Spin-polarized electrons in a Landau level at ν = 5/11 with V₁, V₃ and V₅ repulsion: bounds in the thermodynamic limit

Spin-polarized electrons are restricted to a Landau level of the infinite plane, at filling ν = 5/11. Pairs of relative angular momentum m have the energies V₁ = 1, V₃ = 0.5 and V₅ = 0.25, and the others none. The magnetic length is 1. Bound e, the least energy per particle of a translation-invariant state.

Bounds are rounded outwards (lower ones down, upper ones up). Gaps come from the printed numbers.

Uniform Hartree–Fock has e₀ = 2ν Σ V_m = 35/22. Fourier components b_G of the local filling add Σ b_G² U(G)/(2ν), where U = 4 Σ V_m L_m(G²) exp(−G²/2) = (7 − 15 G² + 8 G⁴ − 2 G⁶ + (5/24) G⁸ − (1/120) G¹⁰) exp(−G²/2). These periodic states (the crystals are triangular), averaged over translations, bound e from above. Each shows its first shells with |b_G| > 0.002, with U at the unrounded G, and r collects the other shells and the rounding.
Stripes of wave number 1.25, G ≈ 1.25, 2.50, 3.75: e₀ + (11/10)·[2·0.315²·(−1.544) + 2·0.045²·(−1.059) + 2·0.097²·(−0.547) + r] ≤ 1.238, with r ≈ −0.0003.
Electron crystal, G ≈ 1.82, 3.15, 3.63: e₀ + (11/10)·[6·0.198²·(−1.116) + 6·0.044²·(−0.633) + 6·0.008²·(−0.560) + r] ≤ 1.294, with r ≈ −0.0002.
Two-electron bubbles, G ≈ 1.28, 2.22, 2.57: e₀ + (11/10)·[6·0.177²·(−1.539) + 6·0.031²·(−1.136) + 6·0.057²·(−1.017) + r] ≤ 1.223, with r ≈ −0.019.
Three-electron bubbles, G ≈ 1.05, 1.82, 2.10: e₀ + (11/10)·[6·0.173²·(−1.263) + 6·0.039²·(−1.116) + 6·0.060²·(−1.124) + r] ≤ 1.284, with r ≈ −0.018.

The pair projector on m has the Fourier transform 4π L_m(q²) exp(−q²/2), with Laguerre's L_m. A positive-definite interaction costs at least its Hartree energy less its self-energy, which for that projector is ν − (−1)^m per particle. Pairs with even m don't occur, so their energies can be changed freely, and the others can be lowered. So use any pair energies w_m with w_m ≤ V_m for odd m and P(x) = Σ w_m L_m(x) ≥ 0 for x = q² ≥ 0. Then e ≥ −(6/11) Σ_even w_m + (16/11) Σ_odd w_m.
With w₀, …, w₄ = 1.895, 1, 0.787, 0.429, 0.215, Σ w_m L_m(x) = 4.326 − 4.721 x + 3.364 x²/2! − 1.289 x³/3! + 0.215 x⁴/4!. An exact root count shows P ≥ 0, with local minima of 0.0014 at q ≈ 1.50 and 0.026 at q ≈ 3.12. So e ≥ (−6/11)·2.897 + (16/11)·1.429 ≥ 0.498.
With w₀, …, w₆ = 1.617, 1, 0.802, 0.5, 0.39, 0.234, 0.117, Σ w_m L_m(x) = 4.66 − 7.536 x + 8.737 x²/2! − 6.74 x³/3! + 3.315 x⁴/4! − 0.936 x⁵/5! + 0.117 x⁶/6!. An exact root count shows P ≥ 0, with local minima of 0.0015 at q ≈ 1.31, 0.0062 at q ≈ 2.47 and 0.73 at q ≈ 4.02. So e ≥ (−6/11)·2.926 + (16/11)·1.734 ≥ 0.926.

The table gives the best such bound, with w_m to six places, as more m are used, so its rows are separate certificates that can beat the more coarsely rounded working above. It also describes the dual optimum (uncertified): the rings where P = 0, which carry all its structure factor, and its pairs per particle in each channel, which would be 10/11 without correlations.
m ≤ | e ≥ | gap | first rings, q | pairs, m = 1, 3, … | time
0 | 0.000 | 332% | – | – | 7 ms
2 | 0.000 | 332% | – | – | 0.1 s
4 | 0.499 | 197% | 1.50, 3.12 | 0.50, 0 | 0.6 s
6 | 0.928 | 80% | 1.31, 2.47, 4.03 | 0.56, 0.73, 0 | 0.5 s
8 | 0.928 | 80% | 1.31, 2.47, 4.03 | 0.56, 0.73, 0, 3.27 | 0.5 s
12 | 0.935 | 78% | 1.33, 2.43, 3.31 | 0.50, 0.86, 0, 3.11 | 0.4 s
20 | 0.952 | 74% | 1.28, 2.38, 2.55 | 0.59, 0.73, 0, 2.86 | 0.6 s
32 | 0.953 | 73% | 1.27, 2.33, 2.50 | 0.60, 0.71, 0, 2.87 | 0.8 s
So 0.953 ≤ e ≤ 1.223, with the lower bound from the row m ≤ 32, whose own certificate isn't printed. Gaps are shares of e₀ − 1.223 ≈ 0.368, and include the trial state's error.

Other fillings, with m ≤ 20:
ν | e ≥ | e ≤ | best state tried
1/6 | 0.000 | 0.050 | electron crystal
1/4 | 0.052 | 0.344 | electron crystal
1/3 | 0.417 | 0.749 | two-electron bubbles
2/5 | 0.711 | 0.995 | two-electron bubbles
1/2 | 1.156 | 1.423 | two-electron bubbles